H₄³⁺ as a flat trigonal pyramid: a lower bound from the local energy of a combination of Slater functions

An electron moves around these fixed nuclei, with positions (x, y, z) in bohr:
  1: charge 1 at (0, 0, 1.5)
  2: charge 1 at (4.6, 0, −0.5)
  3: charge 1 at (−2.3, 3.98, −0.5)
  4: charge 1 at (−2.3, −3.98, −0.5)
E is the ground-state energy. In atomic units, without the constant repulsion between the nuclei, H = −∇²/2 + V, where V is the sum over the nuclei of −(charge)/(distance from the nucleus). Write Δ for ∇².
A variational calculation with many Gaussians gives E ≈ −1.1072 (computed). The task is to prove a lower bound without a basis set.

Terms that are alike share a coefficient, and are written as sums:
  Σ is over all the nuclei
  Σ_A is over nucleus 1
  Σ_B is over nuclei 2, 3 and 4
  Σ_K is over the pairs (1, 2), (1, 3) and (1, 4), 5.0 apart
Inside a sum, a is the electron's distance from the first nucleus and b from the second. So |∇a| = 1 and Δa = 2/a, and c = ∇a·∇b is the cosine of the angle between the directions to the two nuclei. Also r² = x² + y² + z².

For a positive function P, which may have cusps but no kink across a surface, the local energy of φ = P is
  W = Hφ/φ = V − ΔP/(2P).
For any state ψ, integration by parts gives ⟨ψ|H − W|ψ⟩ = ∫|∇ψ − ψ∇φ/φ|²/2 ≥ 0, so E ≥ inf W (Barta's inequality). If P is a linear combination of fixed functions, W ≥ a given bound is one linear constraint on the coefficients for each point, so the best bound comes from linear programs, and needs no integrals. Only a few constraints are active. Adding a multiple of f to P changes W at the rate ((V − W)f − Δf/2)/P. The sum of these rates, weighted by the active constraints' Lagrange multipliers, is the rate at which the best bound starts to change, so it gives the coefficient's sign. The exception is an f that outgrows P far away, as a negative coefficient would then make P negative. Limits are for ε → 0⁺. Where W diverges, the constraint is that its leading coefficient is not negative, and the rates are those of that coefficient. The rates use the printed coefficients. Multipliers and optimized values are only computed. The multipliers add up to 1, apart from those where W diverges, and negligible ones are left out. “Proved” means that P > 0 and W ≥ the bound were verified for all configurations by interval arithmetic on boxes, with 1/r as a coordinate far away, and with each pole bounded through its coefficient. Proved bounds are rounded down, and the gaps and their percentages come from the bounds and E as printed.

Far away, W tends to −k²/2 if P falls off as exp(−kr), so the bound can only approach E if k ≤ √(−2E) ≈ 1.49. Start with equal orbitals on all the nuclei, P = Σ(exp(−1.3a)). At a nucleus, W has a pole with coefficient 1.3/P minus the charge. For one nucleus of each kind:
  nucleus 1: P ≈ 1.004, coefficient 0.295
  nucleus 2: P ≈ 1.002, coefficient 0.297
No pole is negative, and E ≥ −1.47 is proved, which leaves a gap of 0.36 to the computed E. W is lowest at (−1, 1.7, 0), 2.5 from nucleus 1, which is constraint (1).

Each new term comes from a scan of simple ones, with exponents and constants sized from the variational calculation. Every candidate in turn is added, with all the coefficients roughly optimized, and is set aside if that fails or makes them very large. One of the rest is picked by how close its bound comes to the computed E, with a penalty for a long formula. The other candidates shown are sampled afterwards, favouring those that gain, but leaving out any that beat it or nearly tie. Pairs of the candidates shown are tried too, though some may be skipped. A pair is kept only if it looks clearly better than those tried that include the term picked and have no tiny coefficient. The search also tries dropping a term that it added earlier. These tries are reported only when they are adopted.

Round 1. About 55 candidates are tried for a term βf, including these:
  f = Σ_A(a² exp(−1.3a)), Δf = Σ_A((6 − 7.8a + 1.69a²) exp(−1.3a)). It outgrows P far away, so β ≥ 0.
  f = Σ_K((a + b) exp(−0.65a − 0.65b)), Δf = Σ_K((2/a − 1.3(a + b)/a + 2/b − 1.3(a + b)/b − 2.6(1 + c) + 0.845(1 + c)(a + b)) exp(−0.65a − 0.65b)). It outgrows P far away, so β ≥ 0.
  f = Σ_A(a exp(−2a)), Δf = Σ_A((2/a − 8 + 4a) exp(−2a)).
  f = Σ_B(a² exp(−1.3a)), Δf = Σ_B((6 − 7.8a + 1.69a²) exp(−1.3a)). It outgrows P far away, so β ≥ 0.
With all the coefficients optimized again:
  f | rate at (1) | best β | bound
  Σ_A(a² exp(−1.3a)) | 2.0 | 0.21 | −1.29
  Σ_K((a + b) exp(−0.65a − 0.65b)) | 2.0 | 0.48 | −1.21
  Σ_A(a exp(−2a)) | −0.050 | −0.55 | −1.43
  Σ_B(a² exp(−1.3a)) | 1.7 | 0.25 | −1.36
Keep Σ_K((a + b) exp(−0.65a − 0.65b)), so that P = Σ(exp(−1.3a)) + β Σ_K((a + b) exp(−0.65a − 0.65b)).
With β = 0.5, E ≥ −1.211 is proved, which leaves a gap of 0.10.
At the optimum, the active constraint is:
  (1) (0, 0, 0.5), 1.0 from nucleus 1: multiplier 1

Round 2. About 55 candidates are tried for a term γf, including these:
  f = Σ_K(b exp(−1.3a)), Δf = Σ_K((2/b − 2.6b/a + 1.69b − 2.6c) exp(−1.3a)).
  f = Σ_B(exp(−1.3a)/(1 + a)), Δf = Σ_B((−2.6/(a(1 + a)) + 1.69/(1 + a) − 2/(a(1 + a)²) + 2.6/(1 + a)² + 2/(1 + a)³) exp(−1.3a)).
  f = Σ_A(a³ exp(−1.3a)), Δf = Σ_A((12a − 10.4a² + 1.69a³) exp(−1.3a)). It outgrows P far away, so γ ≥ 0.
  f = Σ_K((a − b)² exp(−0.65a − 0.65b)), Δf = Σ_K((4(a − b)/a − 1.3(a − b)²/a − 4(a − b)/b − 1.3(a − b)²/b + 4(1 − c) + 0.845(1 + c)(a − b)²) exp(−0.65a − 0.65b)).
  f = Σ_B(exp(−1.3a)/(5 + a)), Δf = Σ_B((−2.6/(a(5 + a)) + 1.69/(5 + a) − 2/(a(5 + a)²) + 2.6/(5 + a)² + 2/(5 + a)³) exp(−1.3a)).
With all the coefficients optimized again:
  f | rate at (1) | best γ | bound
  Σ_K(b exp(−1.3a)) | −0.60 | −0.017 | −1.197
  Σ_B(exp(−1.3a)/(1 + a)) | −0.0029 | no gain (meaning under about 1% of what is left to gain)
  Σ_A(a³ exp(−1.3a)) | −1.2 | no gain
  Σ_K((a − b)² exp(−0.65a − 0.65b)) | 0.57 | 0.12 | −1.168
  Σ_B(exp(−1.3a)/(5 + a)) | −0.0016 | −2.5 | −1.206
Keep Σ_K((a − b)² exp(−0.65a − 0.65b)), so that P = Σ(exp(−1.3a)) + β Σ_K((a + b) exp(−0.65a − 0.65b)) + γ Σ_K((a − b)² exp(−0.65a − 0.65b)).
With γ = 0.12 and β = 0.63, E ≥ −1.169 is proved, which leaves a gap of 0.062.
At the optimum, the active constraints are:
  (1) (0, 0, 2.44), 0.94 from nucleus 1: multiplier 0.61
  (2) (−0.7, 1.2, 0.7), 1.6 from nucleus 1: multiplier 0.39

Round 3. So far k = 1.3. Try other values in P = Σ(exp(−ka)) + β Σ_K((a + b) exp(−0.5ka − 0.5kb)) + γ Σ_K((a − b)² exp(−0.5ka − 0.5kb)), optimizing the coefficients for each:
  k = 1: −1.243
  k = 1.1: −1.197
  k = 1.2: −1.175
  k = 1.3: −1.168
  k = 1.4: −1.207
So k stays at 1.3.

Round 4. About 55 candidates are tried for a term δf, including these:
  f = Σ_K((b − a) exp(−1.3b)), Δf = Σ_K((−2/a + 2/b − 2.6(b − a)/b + 2.6(c − 1) + 1.69(b − a)) exp(−1.3b)).
  f = z² exp(−2√(5 + r²)), Δf = (2 + 4r²z²/(5 + r²) + 2r²z²/((5 + r²)√(5 + r²)) − 14z²/√(5 + r²)) exp(−2√(5 + r²)).
  f = z² exp(−2√(2 + r²)), Δf = (2 + 4r²z²/(2 + r²) + 2r²z²/((2 + r²)√(2 + r²)) − 14z²/√(2 + r²)) exp(−2√(2 + r²)).
  f = Σ_K(ab exp(−a − b)), Δf = Σ_K((2a/b + 2b/a − 4a − 4b + 2c + 2ab − 2ac − 2bc + 2abc) exp(−a − b)).
With all the coefficients optimized again:
  f | rates at (1), (2) | weighted sum | best δ | bound
  Σ_K((b − a) exp(−1.3b)) | −0.014, 0.049 | 0.011 | 0.093 | −1.167
  z² exp(−2√(5 + r²)) | 0.0033, −0.0019 | 0.0013 | no gain
  z² exp(−2√(2 + r²)) | 0.0037, −0.0032 | 0.0010 | no gain
  Σ_K(ab exp(−a − b)) | −0.0038, 0.044 | 0.015 | 1.2 | −1.154
Keep Σ_K(ab exp(−a − b)), so that P = Σ(exp(−1.3a)) + β Σ_K((a + b) exp(−0.65a − 0.65b)) + γ Σ_K((a − b)² exp(−0.65a − 0.65b)) + δ Σ_K(ab exp(−a − b)).
With δ = 1.2, γ = 0.2 and β = 0.47, E ≥ −1.155 is proved, which leaves a gap of 0.048.
At the optimum, the active constraints are:
  (1) (0, 0, 2.6), 1.1 from nucleus 1: multiplier 0.8
  (2) (0, 0, −1.8), 3.3 from nucleus 1: multiplier 0.18
  (3) (−0.9, 1.5, 0.4), 2.1 from nucleus 1: multiplier 0.02

Round 5. About 55 candidates are tried for a term ηf, including these:
  f = Σ_K(exp(−1.3b)/(1 + a)), Δf = Σ_K((−2.6/(b(1 + a)) + 1.69/(1 + a) − 2/(a(1 + a)²) + 2.6c/(1 + a)² + 2/(1 + a)³) exp(−1.3b)).
  f = Σ_K(b exp(−1.3a)).
  f = Σ_K(ab exp(−0.65a − 0.65b)), Δf = Σ_K((2a/b + 2b/a − 1.3a(2 + c) − 1.3b(2 + c) + 2c + 0.845ab(1 + c)) exp(−0.65a − 0.65b)). It outgrows P far away, so η ≥ 0.
  f = r² exp(−1.3√(2 + r²)), Δf = (6 + 1.69r⁴/(2 + r²) + 1.3r⁴/((2 + r²)√(2 + r²)) − 9.1r²/√(2 + r²)) exp(−1.3√(2 + r²)). It outgrows P far away, so η ≥ 0.
  f = Σ_B(a² exp(−2a)), Δf = Σ_B((6 − 12a + 4a²) exp(−2a)).
  f = Σ_K(a² exp(−1.3b)), Δf = Σ_K((6 − 2.6a²/b + 1.69a² − 5.2ac) exp(−1.3b)). It outgrows P far away, so η ≥ 0.
With all the coefficients optimized again:
  f | rates at (1), (2), (3) | weighted sum | best η | bound
  Σ_K(exp(−1.3b)/(1 + a)) | −0.0020, −0.0056, −0.00024 | −0.0026 | −3.6 | −1.146
  Σ_K(b exp(−1.3a)) | 1.0, −0.38, −0.84 | 0.71 | 0.053 | −1.143
  Σ_K(ab exp(−0.65a − 0.65b)) | −0.041, 0.69, 0.28 | 0.097 | 0.084 | −1.147
  r² exp(−1.3√(2 + r²)) | −0.0062, 0.93, 0.18 | 0.17 | 0.012 | −1.153
  Σ_B(a² exp(−2a)) | −0.0033, −0.030, −0.027 | −0.0086 | −0.21 | −1.152
  Σ_K(a² exp(−1.3b)) | −0.010, −0.26, −0.65 | −0.068 | no gain
Keep Σ_K(b exp(−1.3a)), so that P = Σ(exp(−1.3a)) + β Σ_K((a + b) exp(−0.65a − 0.65b)) + γ Σ_K((a − b)² exp(−0.65a − 0.65b)) + δ Σ_K(ab exp(−a − b)) + η Σ_K(b exp(−1.3a)).
With η = 0.05, δ = 2.6, γ = 0.5 and β = 0.98, E ≥ −1.144 is proved, which leaves a gap of 0.037.
At the optimum, the active constraints are:
  (1) (−0.8, 1.3, 0.5), 1.8 from nucleus 1: multiplier 0.48
  (2) (−0.2, 0.4, 1.2), 0.54 from nucleus 1: multiplier 0.39
  (3) (0, 0, −1.8), 3.3 from nucleus 1: multiplier 0.13

Round 6. About 55 candidates are tried for a term ζf, including these:
  f = Σ_K(a² exp(−1.3b)). It outgrows P far away, so ζ ≥ 0.
  f = Σ_K((a² − b²) exp(−4a)), Δf = Σ_K((−24a + 8b²/a + 16a² − 16b² + 16bc) exp(−4a)).
  f = Σ_A(a² exp(−2a)), Δf = Σ_A((6 − 12a + 4a²) exp(−2a)).
  f = Σ_K(exp(−0.65a − 0.65b)), Δf = Σ_K((−1.3/a − 1.3/b + 0.845(1 + c)) exp(−0.65a − 0.65b)).
  f = exp(−2√(2 + r²)), Δf = (4r²/(2 + r²) + 2r²/((2 + r²)√(2 + r²)) − 6/√(2 + r²)) exp(−2√(2 + r²)).
  f = Σ_K(exp(−1.04a − 0.26b)), Δf = Σ_K((−2.08/a − 0.52/b + 0.0676(17 + 8c)) exp(−1.04a − 0.26b)).
With all the coefficients optimized again:
  f | rates at (1), (2), (3) | weighted sum | best ζ | bound
  Σ_K(a² exp(−1.3b)) | −0.19, −0.010, −0.13 | −0.11 | no gain
  Σ_K((a² − b²) exp(−4a)) | 0.36, 8.4, 0.0025 | 3.4 | 0.00014 | −1.142
  Σ_A(a² exp(−2a)) | 0.036, −0.11, −0.017 | −0.028 | −0.050 | −1.142
  Σ_K(exp(−0.65a − 0.65b)) | 0.019, −0.011, 0.00056 | 0.0049 | 2.4 | −1.138
  exp(−2√(2 + r²)) | −0.0011, −0.0087, 0.00077 | −0.0038 | no gain
  Σ_K(exp(−1.04a − 0.26b)) | 0.0081, 0.029, −0.0089 | 0.014 | 1.3 | −1.135
Keep Σ_K(exp(−1.04a − 0.26b)), so that P = Σ(exp(−1.3a)) + β Σ_K((a + b) exp(−0.65a − 0.65b)) + γ Σ_K((a − b)² exp(−0.65a − 0.65b)) + δ Σ_K(ab exp(−a − b)) + η Σ_K(b exp(−1.3a)) + ζ Σ_K(exp(−1.04a − 0.26b)).
With ζ = 1.3, η = 0.13, δ = 3.6, γ = 0.75 and β = 1.74, E ≥ −1.136 is proved, which leaves a gap of 0.029.
At the optimum, the active constraints are:
  (1) (0, 0, 2.4), 0.90 from nucleus 1: multiplier 0.35
  (2) (0, 0, −1.3), 2.8 from nucleus 1: multiplier 0.24
  (3) (−0.4, 0.7, 1), 0.95 from nucleus 1: multiplier 0.21
  (4) (−0.6, 1.1, 0.6), 1.5 from nucleus 1: multiplier 0.2
  (5) (ε − 2.3, 3.98, −0.5), on nucleus 3: the coefficient of 1/ε in W, multiplier 0.039

Round 7. About 50 candidates are tried for a term κf, including these:
  f = exp(−1.3√(5 + r²)), Δf = (1.69r²/(5 + r²) + 1.3r²/((5 + r²)√(5 + r²)) − 3.9/√(5 + r²)) exp(−1.3√(5 + r²)).
  f = Σ_B(exp(−2a)), Δf = Σ_B((4 − 4/a) exp(−2a)).
  f = Σ_K(exp(−1.3a − 0.65b)), Δf = Σ_K((−2.6/a − 1.3/b + 0.4225(5 + 4c)) exp(−1.3a − 0.65b)).
  f = Σ_K(exp(−0.65a − 0.65b)).
  f = Σ_K(ab exp(−0.65a − 0.65b)). It outgrows P far away, so κ ≥ 0.
With all the coefficients optimized again:
  f | rates at (1), (2), (3), (4), (5) | weighted sum | best κ | bound
  exp(−1.3√(5 + r²)) | −0.0025, 0.036, −0.00072, 0.0051, −0.00061 | 0.0086 | 1.5 | −1.1314
  Σ_B(exp(−2a)) | −0.000045, −0.00065, −0.00024, −0.00084, 0.48 | 0.018 | 0.22 | −1.1333
  Σ_K(exp(−1.3a − 0.65b)) | −0.0047, −0.0030, 0.0028, 0.0021, −0.00026 | −0.0014 | −11 | −1.1242
  Σ_K(exp(−0.65a − 0.65b)) | −0.0060, 0.00047, 0.00016, 0.0063, −0.0067 | −0.00095 | −5.6 | −1.1302
  Σ_K(ab exp(−0.65a − 0.65b)) | −0.0368, 0.135, −0.0568, 0.0185, −0.101 | 0.0074 | 0.88 | −1.1292
Keep Σ_K(exp(−1.3a − 0.65b)), so that P = Σ(exp(−1.3a)) + β Σ_K((a + b) exp(−0.65a − 0.65b)) + γ Σ_K((a − b)² exp(−0.65a − 0.65b)) + δ Σ_K(ab exp(−a − b)) + η Σ_K(b exp(−1.3a)) + ζ Σ_K(exp(−1.04a − 0.26b)) + κ Σ_K(exp(−1.3a − 0.65b)).
With κ = −11, ζ = 8, η = 0.1, δ = 1.8, γ = 0.26 and β = 1.5, E ≥ −1.1248 is proved, which leaves a gap of 0.018.

In all, P = Σ(exp(−1.3a)) + 1.5 Σ_K((a + b) exp(−0.65a − 0.65b)) + 0.26 Σ_K((a − b)² exp(−0.65a − 0.65b)) + 1.8 Σ_K(ab exp(−a − b)) + 0.1 Σ_K(b exp(−1.3a)) + 8 Σ_K(exp(−1.04a − 0.26b)) − 11 Σ_K(exp(−1.3a − 0.65b))
gives E ≥ −1.1248. The gap is 1.6% of the binding energy, −E.